Lattice gas on the edge-decorated honeycomb lattice, with V₁, V₂, V₄, ε_A and ε_B

The infinite edge-decorated honeycomb lattice has sites (2,0), (0,2) of type A and (3,0), (1,1), (0,3) of type B, repeated with periods (2,2) and (−2,4), with metric R² = x² + xy + y². Each site has an occupation n = 0 or 1, and H = Σ V nᵢnⱼ, counting each pair once, with couplings labelled by symmetry class. A particle also costs ε_A on type A and ε_B on type B.

class | R² | example | pairs per site
1 | 1 | (2,0) to (1,1), A–B | 6/5
2 | 3 | (3,0) to (1,1), B–B | 6/5
4 | 7 | (0,2) to (3,0), A–B | 12/5

Bound the least energy per site E₀ at each density θ from 0 to 1, for (V₁, V₂, V₄, ε_A, ε_B) = (8, 9, 3, 0, 7), (20, 16, 9, 15, 0) and (3, 2, 2, 1, 0).

With spatial averages θ = ⟨n⟩ and P = ⟨nᵢnⱼ⟩, the energy per site is E = (6/5)V₁P₁ + (6/5)V₂P₂ + (12/5)V₄P₄ + (2/5)ε_A θ_A + (3/5)ε_B θ_B. An inequality that holds in every state of a small cluster can be averaged over all the cluster's symmetry images. That makes it a linear constraint on these moments in any configuration, periodic or not. Below, a, b, c, … are the values on a cluster's sites, in order, and brackets give the classes of their pairs. Coexisting domains of two structures attain the chord between their points (θ, E). Kanamori's method proves a chord to be E₀ by writing E minus the chord as a sum of nonnegative terms. Overall θ = (2θ_A + 3θ_B)/5.

For (8, 9, 3, 0, 7), E = (21/5)θ_B + (48/5)P₁ + (54/5)P₂ + (36/5)P₄. A search of periodic cells suggests these structures, with moments (θ_A, θ_B, P₁, P₂, P₄):
I: the empty lattice; (0, 0, 0, 0, 0); θ = 0, E = 0
II: particles on type A and vacancies on type B; (1, 0, 0, 0, 0); θ = 2/5, E = 0
III: vacancies only where x + y ≡ 1 mod 2 (5-site cell); (1, 1/3, 1/3, 0, 1/3); θ = 3/5, E = 7
IV: vacancies only where 2x + y ≡ 0 mod 6 (5-site cell); (1, 2/3, 2/3, 1/3, 2/3); θ = 4/5, E = 88/5
V: the full lattice; (1, 1, 1, 1, 1); θ = 1, E = 159/5

Chord I–II is exact, as E = (21/5)θ_B + (48/5)P₁ + (54/5)P₂ + (36/5)P₄ ≥ 0.
On the pair a (2,0), b (1,1) [types AB; in class 1], L₁ = ⟨(1−a)(1−b)⟩ = 1 − θ_A − θ_B + P₁ ≥ 0.
On the triangle a (2,−1), b (3,0), c (0,2) [types BBA; ab in class 2; ac, bc in 4], the integer N = a+b+c has ⟨N⟩ = θ_A + 2θ_B and ⟨N²⟩ = θ_A + 2θ_B + 2P₂ + 4P₄, so (N−1)(N−2) ≥ 0 gives L₂ = 1 − θ_A − 2θ_B + P₂ + 2P₄ ≥ 0.
Chord II–III is exact, as E − (35θ − 14) = (48/5)L₁ + (18/5)L₂ + (4/5)(1 − θ_A) + (36/5)P₂ ≥ 0.
On (3,0), (0,2) [types BA; in class 4], L₃ = ⟨(1−a)(1−b)⟩ = 1 − θ_A − θ_B + P₄ ≥ 0.
On (2,−1), (3,0), (1,1) [types BBB; all pairs in class 2], (a+b+c−1)(a+b+c−2) ≥ 0 gives L₄ = 1 − 3θ_B + 3P₂ ≥ 0.
Chord III–IV is exact, as E − (53θ − 124/5) = (48/5)L₁ + (36/5)L₃ + (18/5)L₄ + (22/5)(1 − θ_A) ≥ 0.
On (3,0), (1,1) [types BB; in class 2], L₅ = ⟨(1−a)(1−b)⟩ = 1 − 2θ_B + P₂ ≥ 0.
Chord IV–V is exact, as E − (71θ − 196/5) = (48/5)L₁ + (36/5)L₃ + (54/5)L₅ + (58/5)(1 − θ_A) ≥ 0.

So at chemical potential μ the ground state has θ = 2/5 for 0 < μ < 35, θ = 3/5 for 35 < μ < 53 and θ = 4/5 for 53 < μ < 71. A linear program at fixed θ also bounds E₀, starting from the range that the one-site moments leave each term alone (Fréchet's inequalities). The table gives its bound at the θ of II, III and IV as larger clusters are admitted, and the worst gap there, relative to the 762/125 by which II beats a random arrangement with the same θ, which has E = 762/125.

θ | 2/5 | 3/5 | 4/5 | gap
each term alone (Fréchet) | 0 | 63/10 | 88/5 | 11%
plus L on ≤ 3 sites | 0 | 7 | 88/5 | 0

For (20, 16, 9, 15, 0), E = 6θ_A + 24P₁ + (96/5)P₂ + (108/5)P₄. The candidates are:
I: θ = 0, E = 0
VI: particles only where x − y ≡ 0 mod 6 (5-site cell); (0, 1/3, 0, 0, 0); θ = 1/5, E = 0
II: θ = 2/5, E = 6
VII: vacancies on type A and particles on type B; (0, 1, 0, 1, 0); θ = 3/5, E = 96/5
IV: θ = 4/5, E = 214/5
V: θ = 1, E = 354/5

Chord I–VI is exact, as E = 6θ_A + 24P₁ + (96/5)P₂ + (108/5)P₄ ≥ 0.
On the centred triangle a (2,−1), b (2,0), c (3,0), d (1,1) [types BABB; ab, bc, bd in 1; ac, ad, cd in 2], N = a+b+c+d has ⟨N⟩ = θ_A + 3θ_B and ⟨N²⟩ = θ_A + 3θ_B + 6P₁ + 6P₂, so (N−1)(N−2) ≥ 0 gives L₆ = 1 − θ_A − 3θ_B + 3P₁ + 3P₂ ≥ 0.
Chord VI–II is exact, as E − (30θ − 6) = 6L₆ + 6P₁ + (6/5)P₂ + (108/5)P₄ ≥ 0.
On (2,0), (3,0), (1,1) [types ABB; ab, ac in 1; bc in 2], (a+b+c−1)(a+b+c−2) ≥ 0 gives L₇ = 1 − θ_A − 2θ_B + 2P₁ + P₂ ≥ 0.
Chord II–VII is exact, as E − (66θ − 102/5) = (6/5)L₁ + (54/5)L₂ + (42/5)L₇ + 6P₁ ≥ 0.
On the sites of L₆, N = a+b+c+d has ⟨N⟩ = θ_A + 3θ_B and ⟨N²⟩ = θ_A + 3θ_B + 6P₁ + 6P₂, so (N−2)(N−3) ≥ 0 gives L₈ = 3 − 2θ_A − 6θ_B + 3P₁ + 3P₂ ≥ 0.
Chord VII–IV is exact, as E − (118θ − 258/5) = (54/5)L₁ + (108/5)L₃ + 6L₅ + (22/5)L₈ ≥ 0.
Chord IV–V is exact, as E − (140θ − 346/5) = 24L₁ + (108/5)L₃ + (96/5)L₅ + (22/5)(1 − θ_A) ≥ 0.
So θ = 1/5 for 0 < μ < 30, θ = 2/5 for 30 < μ < 66, θ = 3/5 for 66 < μ < 118 and θ = 4/5 for 118 < μ < 140.

For (3, 2, 2, 1, 0), E = (2/5)θ_A + (18/5)P₁ + (12/5)P₂ + (24/5)P₄. The candidates are:
I: θ = 0, E = 0
VI: θ = 1/5, E = 0
II: θ = 2/5, E = 2/5
VII: θ = 3/5, E = 12/5
V: θ = 1, E = 56/5

Chord I–VI is exact, as E = (2/5)θ_A + (18/5)P₁ + (12/5)P₂ + (24/5)P₄ ≥ 0.
Chord VI–II is exact, as E − (2θ − 2/5) = (2/5)L₆ + (12/5)P₁ + (6/5)P₂ + (24/5)P₄ ≥ 0.
Chord II–VII is exact, as E − (10θ − 18/5) = (6/5)L₁ + (12/5)L₂ + (12/5)P₁ ≥ 0.
Chord VII–V is exact, as E − (22θ − 54/5) = (18/5)L₁ + (24/5)L₃ + (12/5)L₅ ≥ 0.
So θ = 1/5 for 0 < μ < 2, θ = 2/5 for 2 < μ < 10 and θ = 3/5 for 10 < μ < 22.

The searches whose results were kept took under 0.01 s, with candidate clusters and inequalities already listed.